Two-sided bounds for a Dirac particle in an algebraic well

In the continuum in three dimensions (ħ = c = 1, unit mass), the radial Dirac equations are G′ + κG/r = (1 + E − V)F and F′ − κF/r = (1 − E + V)G, with V = −0.5/(1 + 0.01r²)². Bound the lowest level above −1 for κ = −1 (1s1/2), κ = −2 (2p3/2) and κ = 1 (2p1/2). Errors are relative to the binding energy 1 − E.

Bounds are rounded outwards (lower ones down, upper ones up). Errors come from the printed numbers.

Eliminating F shows that Q = ∫[(G′ + κG/r)²/(1 + E − V) + (1 − E + V)G²] dr vanishes on an eigenfunction. Its denominator is positive for E > −1, as V ≤ 0. Completing the square with any guess y(r) for −F/G gives Q ≥ ∫(1 + y²)(L − E)G² dr, where L = V + (1 − y² + y′ − 2κy/r)/(1 + y²). So E ≥ inf L. Since Q falls as E rises, any G with Q < 0 at a trial energy under 1 puts a level below it (Talman's minimax). Averages are taken in G². From a simple start, and with coefficients from convex optimization, each step adds the term that does best and can be rounded and proved in interval arithmetic, with near ties going to the shorter formula. A few of the others, picked by rank, are compared with it, using unrounded and uncertified optima. The tables give L at a few radii, the lower bound's error, and the time to round and prove it. Errors are measured from the middle of a validated node count's interval.

Take κ = −1 (1s1/2).
1. With y = 0.2, L = V + (0.96 + 0.4/r)/1.04 ≥ 0.63, tightest at r ≈ 2.9.
2. Adding r/(100 + r²) removes 91% of the error. That gain would be 89% as large with e^(−0.2r) and 38% with r/√(4 + r²). The constant drops out. With y = 6.3r/(100 + r²), y′ + 2y/r = 6.3(300 + r²)/(100 + r²)² and L ≥ 0.6791, tightest at r ≈ 3.6.
3. Adding r/√(100 + r²) removes 86% of the error. That gain would be 75% as large with r/(25 + r²) and under 1% with e^(−r). With y = 2.1r/(100 + r²) + 0.406r/√(100 + r²), y′ + 2y/r = 2.1(300 + r²)/(100 + r²)² + 0.812(150 + r²)/(100 + r²)^(3/2) and L ≥ 0.68312, tightest at r ≈ 3.4.
4. Adding r/√(25 + r²) removes 83% of the error. That gain would be 93% as large with r/(25 + r²) and under 1% with r e^(−2r). With y = 2.46r/(100 + r²) + 0.419r/√(100 + r²) − 0.02635r/√(25 + r²), y′ + 2y/r = 2.46(300 + r²)/(100 + r²)² + 0.838(150 + r²)/(100 + r²)^(3/2) − 0.02635(75 + 2r²)/(25 + r²)^(3/2) and L ≥ 0.68368, tightest at r ≈ 0 and 4.0.
A node count gives 0.6837943 < E < 0.6837944.
step | L(0.7) | L(1.9) | L(3.2) | L(5) | L(8) | error | time
1 | 0.977 | 0.660 | 0.632 | 0.680 | 0.785 | 17% | 20 ms
2 | 0.6881 | 0.6837 | 0.6795 | 0.6838 | 0.7194 | 1.5% | 40 ms
3 | 0.68463 | 0.68382 | 0.68314 | 0.68402 | 0.68772 | 0.21% | 0.1 s
4 | 0.68372 | 0.68379 | 0.68373 | 0.68378 | 0.68477 | 0.036% | 0.2 s
G = r e^(−0.41r) has ⟨V⟩ ≈ −0.38453 and ⟨0.41²/(1.697 − V)⟩ ≈ 0.08092, whose sum is below −0.303, so E ≤ 0.697 (4.2%). G = r e^(−1.02√(r² + 64)) has ⟨V⟩ ≈ −0.39782131 and ⟨(1.02r/√(64 + r²))²/(1.683852 − V)⟩ ≈ 0.08167267, whose sum is below −0.316148, so E ≤ 0.683852 (0.018%). The Schrödinger equation gives about 0.68509, rest mass included, which these bounds exclude even without the node count.

Take κ = −2 (2p3/2).
1. With y = 0.23, L = V + (0.9471 + 0.92/r)/1.0529 ≥ 0.746, tightest at r ≈ 4.1.
2. Adding r/(100 + r²) removes 85% of the error. That gain would be 94% as large with r e^(−0.5r). The constant drops out. With y = 6r/(100 + r²), y′ + 4y/r = 6(500 + 3r²)/(100 + r²)² and L ≥ 0.7796, tightest at r ≈ 4.7.
3. Adding r/(400 + r²) removes 95% of the error. That gain would be 92% as large with r/√(100 + r²). With y = 3.4r/(100 + r²) + 9.36r/(400 + r²), y′ + 4y/r = 3.4(500 + 3r²)/(100 + r²)² + 9.36(2000 + 3r²)/(400 + r²)² and L ≥ 0.78502, tightest at r ≈ 4.2.
A node count gives 0.785330 < E < 0.785331.
step | L(2) | L(3.1) | L(4.7) | L(6.6) | L(10) | error | time
1 | 0.874 | 0.765 | 0.750 | 0.789 | 0.862 | 18% | 20 ms
2 | 0.7917 | 0.7846 | 0.7797 | 0.7866 | 0.8200 | 2.7% | 50 ms
3 | 0.78599 | 0.78528 | 0.78507 | 0.78560 | 0.78537 | 0.14% | 0.1 s
G = r² e^(−0.49r) has ⟨V⟩ ≈ −0.320927 and ⟨0.49²/(1.793 − V)⟩ ≈ 0.113832, whose sum is below −0.207, so E ≤ 0.793 (3.6%). G = r² e^(−0.735√(r² + 25)) has ⟨V⟩ ≈ −0.3322172 and ⟨(0.735r/√(25 + r²))²/(1.78544 − V)⟩ ≈ 0.1176488, whose sum is below −0.21456, so E ≤ 0.78544 (0.051%).

Take κ = 1 (2p1/2).
1. With y = −1.33/r + 0.2, y′ − 2y/r = 3.99/r² − 0.4/r and L ≥ 0.74, tightest at r ≈ 4.0.
2. Adding r/(100 + r²) removes 91% of the error. That gain would be 99% as large with r e^(−0.1r). With y = −1.2/r − 0.09 + 7.28r/(100 + r²), y′ − 2y/r = 3.6/r² + 0.18/r − 7.28(100 + 3r²)/(100 + r²)² and L ≥ 0.7751, tightest at r ≈ 2.1 and 5.4.
3. Adding r/(400 + r²) removes 97% of the error. That gain would be 94% as large with r/√(100 + r²). With y = −1.31/r − 0.0059 + 2.936r/(100 + r²) + 9.78r/(400 + r²), y′ − 2y/r = 3.93/r² + 0.0118/r − 2.936(100 + 3r²)/(100 + r²)² − 9.78(400 + 3r²)/(400 + r²)² and L ≥ 0.778324, tightest at r ≈ 2.0 and 4.9.
A node count gives 0.7784072 < E < 0.7784073.
step | L(1) | L(2.9) | L(4.5) | L(6.5) | L(10) | error | time
1 | 0.965 | 0.765 | 0.743 | 0.786 | 0.866 | 17% | 80 ms
2 | 0.8078 | 0.7768 | 0.7760 | 0.7774 | 0.8103 | 1.5% | 0.2 s
3 | 0.77978 | 0.778420 | 0.778335 | 0.778441 | 0.778357 | 0.038% | 0.3 s
G = r² e^(−0.5r) has ⟨V⟩ ≈ −0.325297 and ⟨(3/r − 0.5)²/(1.7863 − V)⟩ ≈ 0.111583, whose sum is below −0.2137, so E ≤ 0.7863 (3.6%). G = r² e^(−0.744√(r² + 25)) has ⟨V⟩ ≈ −0.3340323 and ⟨(3/r − 0.744r/√(25 + r²))²/(1.77852 − V)⟩ ≈ 0.1125439, whose sum is below −0.22148, so E ≤ 0.77852 (0.051%).

Without the node counts, the best bounds above put E(−2) − E(−1) between 0.10116 and 0.10176, and E(1) − E(−2) between −0.00712 and −0.00650, which fixes the sign of this spin–orbit splitting.